Two-electron density-matrix bounds for FBS with B–F at 1.5 Å, (12e, 10o)

The model geometry is linear, with these bond lengths in Å: B–F 1.28; B–S 1.61. From there B–F is set to 1.5 Å, the pieces moving rigidly. H is the Coulomb Hamiltonian of 12 electrons in the 10 natural orbitals of a ¹A₁ CASSCF/cc-pVDZ solution, with 9 inner orbitals (7 a₁, 1 b₁, 1 b₂) kept full. This finite model is defined by its integrals in double precision, and its lower bounds say nothing about the continuum.

Orbitals (C2v labels; main atomic weights; outer means beyond the valence shells):
1 (b₁), 2 (b₂): π(B–S); S 3p 75%, B 2p 24%
3 (a₁): σ(B–S); S 3p 62%, B 2s 26%
4 (b₁), 5 (b₂): F 2pπ
6 (a₁): σ(B–F); F 2p 75%, B 2p 16%
7 (a₁): σ*(B–F); B 2s 35%, B 2p 23%, non-valence 19%
8 (b₁), 9 (b₂): partly outer F pπ
10 (a₁): σ*(B–S); S 3p 30%, B 2p 21%, B 2s 17%, non-valence 18%

The determinant Φ with occupations |2222220000⟩ lies at −521.6977 hartree. E is H's lowest singlet eigenvalue, in millihartree (mEh) from there, and −E will be called the correlation energy. How closely does each positivity condition bound E, and what does it forbid?

Energy bounds are rounded outwards (lower ones down, upper ones up). The gaps and percentages that follow come from the printed numbers, and are rounded down where marked ≥.

⟨H⟩ is linear in the one- and two-electron density matrices (the moments), so its minimum under conditions that every state obeys is a lower bound, here certified in interval arithmetic. The minimizing moments are called the optimum. With annihilators a, occupations n = a†a and their total N, ⟨B†B⟩ ≥ 0 for any linear combination B of monomials aa (D), a†a† (Q) or a†a (G). For aaa (T1) or a†aa (T2), the three-electron terms cancel in ⟨B†B + BB†⟩ ≥ 0. The moments are spin-invariant, and obey the sum rules ⟨X(N − 12)⟩ = ⟨XS_z⟩ = 0 for X = 1 or a†a. So the 12 electrons form 21 singlet and 45 triplet pairs, and the 8 holes 10 and 18. The 755 distinct moments fill blocks of these sizes.
operators | A₁ | A₂ | B₁ | B₂
D, Q, spin 0 | 22 | 9 | 12 | 12
D, Q, spin 1 | 12 | 9 | 12 | 12
G, spin 0 | 34 | 18 | 24 | 24
G, spin 1 | 34 | 18 | 24 | 24
T1, spin 1/2 | 92 | 72 | 83 | 83
T1, spin 3/2 | 28 | 36 | 28 | 28
T2, spin 1/2 | 280 | 216 | 252 | 252
T2, spin 3/2 | 120 | 108 | 111 | 111

H couples Φ by V = 208 mEh to a function with occupations |2222202000⟩ that lies Δ = 1917 above it, so those two alone reach about Δ/2 − √(V² + Δ²/4) = −22. Full CI (3,588 ¹A₁ functions) gives a state Ψ with the leading weights |2222220000⟩ 0.956, |2222202000⟩ 0.0069, |2221211100⟩ 0.0068, |2222111010⟩ 0.0068, |2221120110⟩ 0.0057, |2220220200⟩ 0.0033 and occupations 1.997, 1.997, 1.989, 1.979, 1.979, 1.969, 0.033, 0.023, 0.023, 0.012. Ψ proves E ≤ −120.472 and is numerically exact, so a lower bound's gap to that is its own slack. Among cheaper upper bounds, CISD (97 functions) gives −114.1, CISDT (473 functions) gives −115.8 and CISDTQ (1,435 functions) gives −120.24.

In the ladder, Pauli caps each spin orbital at one electron. An eigenvalue is the least value of a condition's mean square over B with coefficients of norm 1, and the last column has those below −10⁻⁵ of the next two conditions, at each optimum.
conditions | E ≥ | gap | gap over −E | seconds | eigenvalues
D | −16022 | 15901.528 | 13199% | 0.4 | Q −5.0, G −30
D+Pauli | −14312 | 14191.528 | 11780% | 0.3 | Q −1.0, G −10
DQ | −897 | 776.528 | 645% | 0.4 | G −1.6, T1 −0.37
DG | −137.87 | 17.398 | 14% | 0.6 | Q −0.022, T1 −0.016
DQG | −128.78 | 8.308 | 6.9% | 0.6 | T1 −0.0026, T2 −0.0040
DQG+T1 | −125.74 | 5.268 | 4.4% | 1.5 | T2 −0.0026
DQG+T2 | −120.880 | 0.408 | 0.34% | 9.2 | –
DQG+T1+T2 | −120.880 | 0.408 | 0.34% | 9.1 | –

D alone lets orbital 3 [σ(B–S)] hold 5.25 electrons, and Pauli closes 11% of the D gap.

The D+Pauli optimum violates Q, for example on orbitals 1, 2 [π(B–S)]. For B = a†₁↑a†₂↓, B†B = (1−n₁↑)(1−n₂↓) = 1 − n₁↑ − n₂↓ + n₁↑n₂↓ has the rounded mean 0.000 in Ψ, but −0.977 in that optimum. In all, Q closes 95% of the D+Pauli gap. Imposing this inequality alone gives E ≥ −13192, or 8.3% of the gain from Q. All of Q on these 2 orbitals gives E ≥ −13191, or 8.4% of that gain.

The DQ optimum violates G, for example on orbitals 8, 9 [partly outer F pπ]. For B = a†₉↑a₈↑, B†B = n₈↑(1−n₉↑) = n₈↑ − n₈↑n₉↑ has the mean 0.010 in Ψ, but −0.100 in that optimum. In all, G closes 99% of the DQ gap. Imposing this inequality alone gives E ≥ −892, or 0.7% of the gain from G. All of G on these 2 orbitals gives E ≥ −891, or 0.8% of that gain.

The DG optimum violates Q, for example on orbitals 4 [F 2pπ] and 8 [partly outer F pπ]. Take B₁ = a†₈↑a†₈↓ and B₂ = a†₄↑a†₄↓.
rounded mean of | Ψ | DG
B₁†B₁ = (1−n₈↑)(1−n₈↓) = 1 − n₈↑ − n₈↓ + n₈↑n₈↓ | 0.981 | 0.982
B₂†B₂ = (1−n₄↑)(1−n₄↓) = 1 − n₄↑ − n₄↓ + n₄↑n₄↓ | 0.004 | 0.002
B₁†B₂ = a₈↓a₈↑a†₄↑a†₄↓ = a†₄↑a†₄↓a₈↓a₈↑ | −0.058 | −0.074
In the last column the cross term's size exceeds the Cauchy–Schwarz limit √(0.982×0.002) = 0.044. For B = B₁ + 10B₂, ⟨B†B⟩ = 0.982 + 100×0.002 − 20×0.074 = −0.298, against 0.221 in Ψ. In all, Q closes 52% of the DG gap. Imposing this 2×2 block alone gives E ≥ −137.63, or 2.6% of the gain from Q. All of Q on these 2 orbitals gives E ≥ −137.63, or 2.6% of that gain.

The DQG optimum violates T1, for example on orbitals 3 [σ(B–S)], 7 [σ*(B–F)] and 10 [σ*(B–S)]. For B = a₁₀↑a₇↑a₃↑ (braces are anticommutators), {B†, B} = n₃↑n₇↑n₁₀↑ + (1−n₃↑)(1−n₇↑)(1−n₁₀↑) = 1 − n₃↑ − n₇↑ − n₁₀↑ + n₃↑n₇↑ + n₃↑n₁₀↑ + n₇↑n₁₀↑ has the mean 0.0001 in Ψ, but −0.0014 in that optimum. In all, T1 closes 37% of the DQG gap. Imposing this inequality alone gives E ≥ −128.70, or 2.6% of the gain from T1. All of T1 on these 3 orbitals gives E ≥ −128.70, or 2.6% of that gain.

The DQG optimum violates T2, for example on orbitals 6 [σ(B–F)], 7 [σ*(B–F)] and 10 [σ*(B–S)]. Take B₁ = a†₁₀↓a₇↑a₆↑ and B₂ = a†₁₀↓a₁₀↑a₆↑.
rounded mean of | Ψ | DQG
{B₁†, B₁} = n₆↑n₇↑(1−n₁₀↓) + (1−n₆↑)(1−n₇↑)n₁₀↓ = n₁₀↓ + n₆↑n₇↑ − n₆↑n₁₀↓ − n₇↑n₁₀↓ | 0.0014 | 0.0041
{B₂†, B₂} = n₆↑n₁₀↑(1−n₁₀↓) + (1−n₆↑)(1−n₁₀↑)n₁₀↓ | 0.0018 | 0.0006
{B₁†, B₂} = [n₆↑(1−n₁₀↓) − (1−n₆↑)n₁₀↓]a†₇↑a₁₀↑ = (n₆↑ − n₁₀↓)a†₇↑a₁₀↑ | −0.0009 | −0.0032
In the last column the cross term's size exceeds the Cauchy–Schwarz limit √(0.0041×0.0006) = 0.0016. For B = B₁ + B₂, ⟨B†B + BB†⟩ = 0.0041 + 0.0006 − 2×0.0032 = −0.0017, against 0.0014 in Ψ. In all, T2 closes 95% of the DQG gap. Imposing this 2×2 block alone gives E ≥ −128.69, or 1.1% of the gain from T2. All of T2 on these 3 orbitals gives E ≥ −128.67, or 1.4% of that gain.

The DQG+T1 optimum violates T2, for example on orbitals 1 [π(B–S)], 4, 5 [F 2pπ], 6 [σ(B–F)] and 8 [partly outer F pπ]. Take B₁ = a†₆↓a₆↑a₄↑, B₂ = a†₅↓a₅↑a₄↑, B₃ = a†₁↓a₄↑a₁↑ and B₄ = a†₈↓a₈↑a₄↑.
rounded mean of | Ψ | DQG+T1
{B₁†, B₁} = n₄↑n₆↑(1−n₆↓) + (1−n₄↑)(1−n₆↑)n₆↓ = n₆↓ + n₄↑n₆↑ − n₄↑n₆↓ − n₆↑n₆↓ | 0.00639 | 0.00605
{B₂†, B₂} = n₄↑n₅↑(1−n₅↓) + (1−n₄↑)(1−n₅↑)n₅↓ | 0.00588 | 0.00591
{B₃†, B₃} = n₁↑(1−n₁↓)n₄↑ + (1−n₁↑)n₁↓(1−n₄↑) | 0.00078 | 0.00115
{B₄†, B₄} = n₄↑n₈↑(1−n₈↓) + (1−n₄↑)(1−n₈↑)n₈↓ | 0.00129 | 0.00085
{B₁†, B₂} = [n₄↑ + (1−n₄↑)]a†₅↓a†₆↑a₆↓a₅↑ = a†₅↓a†₆↑a₆↓a₅↑ | −0.00121 | −0.00169
{B₁†, B₃} = −[n₄↑ + (1−n₄↑)]a†₁↓a†₆↑a₆↓a₁↑ = −a†₁↓a†₆↑a₆↓a₁↑ | 0.00001 | −0.00005
{B₁†, B₄} = [n₄↑ + (1−n₄↑)]a†₆↑a†₈↓a₈↑a₆↓ = a†₆↑a†₈↓a₈↑a₆↓ | 0.00086 | 0.00123
{B₂†, B₃} = −[n₄↑ + (1−n₄↑)]a†₁↓a†₅↑a₅↓a₁↑ = −a†₁↓a†₅↑a₅↓a₁↑ | 0.00000 | 0.00027
{B₂†, B₄} = [n₄↑ + (1−n₄↑)]a†₅↑a†₈↓a₈↑a₅↓ = a†₅↑a†₈↓a₈↑a₅↓ | 0.00061 | 0.00103
{B₃†, B₄} = −[n₄↑ + (1−n₄↑)]a†₁↑a†₈↓a₈↑a₁↓ = −a†₁↑a†₈↓a₈↑a₁↓ | 0.00071 | 0.00089
For B = B₁ + B₂ + 2B₃ − 3B₄, the last column gives ⟨B†B + BB†⟩ = 0.00605 + 0.00591 + 4×0.00115 + 9×0.00085 − 2×0.00169 − 4×0.00005 − 6×0.00123 + 4×0.00027 − 6×0.00103 − 12×0.00089 = −0.00253, against 0.00728 in Ψ. In all, T2 closes 92% of the DQG+T1 gap. Imposing this 4×4 block alone gains next to nothing. All of T2 on these 5 orbitals gives E ≥ −125.72, or 0.4% of the gain from T2.

The optima's moments, here and above, are uncertified. In this selection, n with no arrow counts both spins, and S is an orbital's spin.
rounded mean of | Ψ | DQG+T1+T2 | DQG+T1 | DQG | DQ
n₁, n₂ | 1.997 | 1.997 | 1.995 | 1.994 | 1.548
n₃ | 1.989 | 1.989 | 1.987 | 1.986 | 1.682
n₄, n₅ | 1.979 | 1.979 | 1.978 | 1.977 | 1.401
n₆ | 1.969 | 1.969 | 1.967 | 1.967 | 1.703
n₇ | 0.033 | 0.033 | 0.038 | 0.041 | 0.956
n₈, n₉ | 0.023 | 0.023 | 0.024 | 0.024 | 0.629
n₁₀ | 0.012 | 0.012 | 0.015 | 0.016 | 0.502
a†₇↑a†₇↓a₆↓a₆↑ | −0.084 | −0.084 | −0.088 | −0.091 | −0.120
a†₈↑a†₈↓a₄↓a₄↑ | −0.058 | −0.059 | −0.063 | −0.064 | −0.102
a†₁₀↑a†₁₀↓a₃↓a₃↑ | −0.055 | −0.055 | −0.060 | −0.068 | −0.046
S₆·S₇ | −0.010 | −0.009 | −0.009 | −0.009 | 0.009
S₄·S₈ | −0.009 | −0.009 | −0.009 | −0.009 | −0.072

So −120.880 ≤ E ≤ −120.472. CISD provably holds at least 114.1/128.78 ≥ 88.6% of the correlation energy by DQG, and 114.1/120.880 ≥ 94.3% by DQG+T1+T2.